Bounds on the lowest ²A₂″ and ⁴E″ levels of three electrons on five charges 2/3 (trigonal bipyramid, R = 2.5 bohr)

Three electrons move in the continuum around fixed point charges: X(1) and X(2) are the poles of a trigonal bipyramid with every edge R, and X(3), X(4) and X(5) go round its equator, where R = 2.5. In atomic units Ĥ = h₁ + h₂ + h₃ + 1/r₁₂ + 1/r₁₃ + 1/r₂₃, with h = −∇²/2 − (2/3)/r_X(1) − (2/3)/r_X(2) − (2/3)/r_X(3) − (2/3)/r_X(4) − (2/3)/r_X(5). Energies omit the Coulomb energy among the centres, 9·(4/9)/2.5 + (4/9)/4.082 ≈ 1.709. The point group is D3h, with X(1) at (0, 0, 2.04) and X(3) at (1.44, 0, 0) and the others placed by symmetry. In each of the sectors ²A₂″ (transforming like z) and ⁴E″ (transforming like xz), the levels are E₀ ≤ E₁ ≤ …, with each multiplet counted once. Enclose E₀.

Bounds are rounded outwards (lower ones and ρ down, upper ones up). Percentage gaps come from the printed numbers.

The simplest bound unites the centres. With the hydrogen-like g_A = −∇²/2 − (10/3)/r_A, h = (1/5)g_X(1) + (1/5)g_X(2) + (1/5)g_X(3) + (1/5)g_X(4) + (1/5)g_X(5), so dropping the repulsion and filling each g's shells gives at least −12.5 for doublets (1s² 2s) and −25/3 for quartets (1s 2s 2p). The states of h below −0.271 are counted by the eigenvalues above 1 of its Birman–Schwinger kernel. Expanding that in 1425 Sturmians, with a bound on the rest, shows that eigenvalue number 30 is at most 0.941, so there are only 29: 6×a₁′ + 4×a₂″ + 6×e′ + 3×e″ + a₂′. Gaussian orbitals |i⟩ approximate those, and 2×a₁′ + e″ + e′ more allow for correlation. Bounds on their residuals prove h ≥ Σ eᵢ|i⟩⟨i| − 0.271(1 − P), where P projects on all 35. These are the main ones used below, with their radius about the centre of charge, their mean inverse distance from each kind of centre (which shows where they sit) and their e:

orbital | √⟨r²⟩ | ⟨1/r_X(1)⟩ | ⟨1/r_X(3)⟩ | e
1a₁′ | 1.79 | 0.49 | 0.60 | −1.4611
1a₂″ | 2.50 | 0.60 | 0.41 | −1.0513
1e′ | 2.42 | 0.37 | 0.54 | −0.9788
2a₁′ | 3.19 | 0.50 | 0.38 | −0.7404
1e″ | 3.8 | 0.32 | 0.30 | −0.5725
2e′ | 3.8 | 0.27 | 0.34 | −0.5642
2a₂″ | 5.2 | 0.27 | 0.23 | −0.4944
3e′ | 5.2 | 0.22 | 0.26 | −0.4812
3a₂″ | 5.2 | 0.25 | 0.23 | −0.3694

Without repulsion a configuration has its bare energy, the sum of its e. Bazley's projection restores part of the repulsion: by Cauchy–Schwarz, 1/r₁₂ is at least the operator that is (Q r₁₂ Q)⁻¹ on a set Q of orbital pairs and 0 elsewhere. One use of it is to split Ĥ into pairs, as half the sum of hᵢ + hⱼ + 2/rᵢⱼ. Each term is then above −1.890 (³A₂″) as a triplet and −2.062 (¹A₁′) as a singlet. That gives (3/4)(−1.890 − 2.062) ≥ −2.964 for doublets, which have on average 3/2 pairs of each kind, and (3/2)(−1.890) ≥ −2.835 for quartets, whose three pairs are all triplets. With the three projected repulsions kept together, a state with an electron outside P is only known to lie above the other two electrons' bound plus that electron's −0.271. That is a ceiling on the bounds, at −2.455 − 0.271 = −2.726 for doublets and −2.188 − 0.271 = −2.459 for quartets. With all pairs in Q, the sectors with the lowest bounds are:

sector | lowest configuration | bare | configurations | E₀ ≥
²A₂″ | (1a₁′)² 1a₂″ | −1.4611 − 1.4611 − 1.0513 = −3.9735 | 1260 | −2.828
²E′ | (1a₁′)² 1e′ | −1.4611 − 1.4611 − 0.9788 = −3.9010 | 2455 | −2.749
²A₁′ | (1a₁′)² 2a₁′ | −1.4611 − 1.4611 − 0.7404 = −3.6626 | 1337 | ceiling
²E″ | (1a₁′)² 1e″ | −1.4611 − 1.4611 − 0.5725 = −3.4947 | 2308 | ceiling
²A₂′ | 1a₁′ (1e′)² | −1.4611 − 0.9788 − 0.9788 = −3.4187 | 1113 | ceiling
⁴E″ | 1a₁′ 1a₂″ 1e′ | −1.4611 − 1.0513 − 0.9788 = −3.4912 | 1084 | −2.535
⁴A₂′ | 1a₁′ (1e′)² | −1.4611 − 0.9788 − 0.9788 = −3.4187 | 554 | ceiling
⁴A₂″ | 1a₁′ 1a₂″ 2a₁′ | −1.4611 − 1.0513 − 0.7404 = −3.2528 | 564 | ceiling
⁴E′ | 1a₁′ 1e′ 2a₁′ | −1.4611 − 0.9788 − 0.7404 = −3.1803 | 1094 | ceiling
⁴A₁″ | 1a₁′ 1e′ 1e″ | −1.4611 − 0.9788 − 0.5725 = −3.0124 | 524 | ceiling

The next bare energies in ²A₂″ are (1a₁′)² 2a₂″ at −3.4166, (1a₁′)² 3a₂″ at −3.2916 and 1a₁′ 1a₂″ 2a₁′ at −3.2528. The next bare energies in ⁴E″ are 1a₁′ 1a₂″ 2e′ at −3.0766, 1a₁′ 1e′ 1e″ at −3.0124 and 1a₁′ 1a₂″ 3e′ at −2.9936. With Q limited to pairs of the lowest orbitals (42 s in all), the ceiling and the first two levels' bounds are:

orbitals | ²A₂″ ceiling | E₀ ≥ | E₁ ≥ | ⁴E″ ceiling | E₀ ≥ | E₁ ≥
2 | −2.759 | −3.013 | −3.013 | −2.711 | −3.185 | −3.013
4 | −2.749 | −2.972 | −2.947 | −2.477 | −2.775 | −2.770
5 | −2.744 | −2.968 | −2.850 | −2.470 | −2.763 | −2.694
8 | −2.739 | −2.962 | −2.842 | −2.467 | −2.760 | −2.677
13 | −2.736 | −2.842 | −2.834 | −2.464 | −2.548 | −2.546
18 | −2.734 | −2.840 | −2.754 | −2.463 | −2.545 | −2.516
29 | −2.733 | −2.837 | ceiling | −2.462 | −2.542 | ceiling
31 | −2.727 | −2.832 | ceiling | −2.460 | −2.540 | ceiling
35 | −2.726 | −2.828 | ceiling | −2.459 | −2.535 | ceiling

For a normalized ψ of K symmetrized correlated Gaussians, λ = ⟨Ĥ⟩ is an upper bound and r = (Ĥ − λ)ψ is the residual. If λ < ρ ≤ E₁, then (Ĥ − E₀)(Ĥ − ρ) ≥ 0, which gives Temple's E₀ ≥ λ − ‖r‖²/(ρ − λ). Even with half its kinetic energy, h is certified to stay above −1.73. So with T the electrons' kinetic energy and any s > 0, Ĥ + c ≥ (T + s)/2 for c = 5.19 + s/2. Dividing the product by Ĥ + c discounts the residual's short wavelengths, and gives the weighted bound E₀ ≥ λ − μ(ρ + c)/(ρ − λ) for a certified μ ≥ 2⟨r|(T + s)⁻¹|r⟩. Both norms are rounded up far enough to cover the rounding of λ.

²A₂″ has ρ = −2.726, s = 1 and c = 5.69:

K | λ | ‖r‖² | μ | Temple's bound | weighted bound | seconds
1 | −2.699 | 0.430 | 0.154 | no bound | no bound | 0.5
2 | −2.750 | 0.407 | 0.0949 | −19.8 | −14.471 | 1.0
4 | −2.781 | 0.292 | 0.0380 | −8.10 | −4.829 | 2.6
8 | −2.793 | 0.193 | 0.0169 | −5.68 | −3.541 | 6.9
16 | −2.800 | 0.120 | 0.00626 | −4.43 | −3.051 | 20
32 | −2.8021 | 0.0740 | 0.00211 | −3.775 | −2.8843 | 60
64 | −2.8028 | 0.0408 | 0.000672 | −3.335 | −2.8288 | 210

In the last row ρ − λ = 0.0768, so the weighted bound subtracts 0.000672·2.964/0.0768 ≤ 0.0260.

⁴E″ has ρ = −2.459, s = 1 and c = 5.69:

K | λ | ‖r‖² | μ | Temple's bound | weighted bound | seconds
1 | −2.437 | 0.318 | 0.110 | no bound | no bound | 0.4
2 | −2.470 | 0.310 | 0.0781 | −30.7 | −25.411 | 1.0
4 | −2.503 | 0.228 | 0.0314 | −7.69 | −4.809 | 2.1
8 | −2.514 | 0.166 | 0.0146 | −5.54 | −3.372 | 6.0
16 | −2.519 | 0.0986 | 0.00564 | −4.17 | −2.823 | 19
32 | −2.5218 | 0.0660 | 0.00197 | −3.58 | −2.6232 | 61
64 | −2.5224 | 0.0382 | 0.000679 | −3.125 | −2.5571 | 210

In the last row ρ − λ = 0.0634, so the weighted bound subtracts 0.000679·3.231/0.0634 ≤ 0.0347.

Here are the lower bounds together. In brackets is each one's gap to the best upper bound, relative to the ionization energy (the ion's ground energy, from a separate trial function, less this level's upper bound: −2.441 + 2.802 = 0.361 for ²A₂″) and the mean electron repulsion (0.875 for ⁴E″).

method | ²A₂″ | ⁴E″
united centres | −12.5 (2686%) | −8.334 (664%)
bare | −3.9735 (324%) | −3.4912 (111%)
pairs | −2.964 (45%) | −2.835 (36%)
Bazley, 35 orbitals | −2.828 (7.0%) | −2.535 (1.4%)
Temple | −3.335 (147%) | −3.125 (69%)
weighted | −2.8288 (7.2%) | −2.5571 (4.0%)
E₀ ∈ | [−2.828, −2.8028] | [−2.535, −2.5224]

⁴E″ − ²A₂″ is in [0.2678, 0.3056], and the first row whose bound on ⁴E″ proves that order is "Bazley, 35 orbitals". Adding at most 1.709 for the centres puts ²A₂″ below −1.093, at least 0.426 below separated centres with one 1s electron on a charge 2/3, one 1s electron on another charge 2/3 and one 1s electron on another charge 2/3 (−2/9 − 2/9 − 2/9 = −2/3), which is not the only way to break up. Adding at most 1.709 for the centres puts ⁴E″ below −0.813, at least 0.146 below separated centres with one 1s electron on a charge 2/3, one 1s electron on another charge 2/3 and one 1s electron on another charge 2/3. The lowest doublet is ²A₂″, as the same methods give ²E′ ≥ −2.749 and at least −2.726 in every other sector. The lowest quartet is ⁴E″, as the same methods give at least −2.459 in every other sector. The last trial functions have these means, which are not bounds (Σ runs over the electrons or their pairs, and equivalent centres are averaged):

state | kinetic energy | r₁₂ | Σ1/rᵢⱼ | Σ1/r_X(1) | Σ1/r_X(3)
²A₂″ | 0.998 | 3.56 | 1.021 | 1.450 | 1.444
⁴E″ | 1.155 | 3.91 | 0.875 | 1.354 | 1.373